Particular solutions in a convex pentagon

The vertices are A(0, 0), B(7, 1), C(7, 4), D(6, 5) and E(2, 6), anticlockwise. Enclose the lowest eigenvalues of the continuum −∇² with hard walls.

Bounds are rounded outwards (lower ones down, upper ones up), and the relative error ε is rounded up.

In polar coordinates about a corner, with θ = 0 on the next side and continuous across the polygon, write [ν] = J_ν(0.841r) sin νθ. If ν is a multiple of 180°/angle, this vanishes on both adjacent sides. The sum u of the terms below solves −∇²u = 0.841²u exactly, and is fitted to be small on the walls. Every fit starts from an accurate finite-element estimate of the level.

corner | angle | terms | r, θ at (4, 3) | value there
A | 63.43° | 3.46[2.838] + 5.46[5.675] | 5.000, 28.7° | 1.6331
B | 98.13° | −0.79[1.834] + 2.27[3.669] + 1.64[5.503] | 3.606, 56.3° | −0.5986
C | 135° | 1.81[4/3] − 0.96[8/3] + 3.69[4] − 6.4[16/3] | 3.162, 63.4° | 0.5848
D | 149.04° | 1.25[1.208] + 0.41[2.416] + 3.07[3.623] − 8.29[4.831] | 2.828, 59.0° | 0.7124
E | 94.40° | −2.15[1.907] + 5.46[3.814] | 3.606, 52.1° | −1.3299

side | u at its midpoint, corner by corner | proved bound on its size along the side
AB | −0.1990 − 1.3455 + 1.5443 = −0.0002 | 0.011
BC | 1.5169 + 0.6057 − 2.1241 = −0.0015 | 0.014
CD | 0.4732 + 0.1239 − 0.5984 = −0.0013 | 0.0049
DE | −1.0002 + 0.6342 + 0.3650 = −0.0010 | 0.0050
EA | −0.6068 − 0.1211 + 0.7300 = 0.0021 | 0.0062

On the disc of radius 2.4 about (4, 3), the angular mean of u is 1.002 J₀(0.841r), whose square integrates to 1.002²π×2.4²(J₀² + J₁²), with J₀ = 0.213 and J₁ = 0.575 at the rim. So ‖u‖ ≥ 2.61. Then ε = (wall maximum)√area/‖u‖ ≤ 0.014√29/2.61 ≤ 0.029, and Moler–Payne puts a level between 0.841²/(1 ± ε), in [0.687, 0.729]. It is λ₁, since finite elements prove λ₂ ≥ 1.54. Longer sums, with the wavenumber refitted, give:

terms | relative error ε | lower | upper | time
16 | 0.023 | 0.691 | 0.724 | 0.2 s
24 | 0.0015 | 0.7068 | 0.7090 | 0.2 s
32 | 0.00018 | 0.70773 | 0.70800 | 0.3 s
40 | 5.0×10⁻⁶ | 0.7078604 | 0.7078676 | 0.3 s
48 | 4.6×10⁻⁷ | 0.70786366 | 0.70786432 | 0.5 s

With one corner left out and all 32 terms placed at the others, ε is 0.015 without D (ν = 1.208), 0.0098 without C (ν = 4/3), 0.0025 without A (ν = 2.838), 0.0013 without B (ν = 1.834) and 0.00065 without E (ν = 1.907).

Higher levels are enclosed in the same way, and numbered by finite-element bounds on their neighbours.

level | the one before ≤ | the next ≥ | ε, 48 terms | enclosure
2 | 0.708 | 1.90 | 2.9×10⁻⁶ | 1.5563792 to 1.5563883
3 | 1.56 | 2.74 | 2.1×10⁻⁶ | 1.9192630 to 1.9192711
4 | 1.92 | 3.04 | 1.4×10⁻⁵ | 2.780887 to 2.780965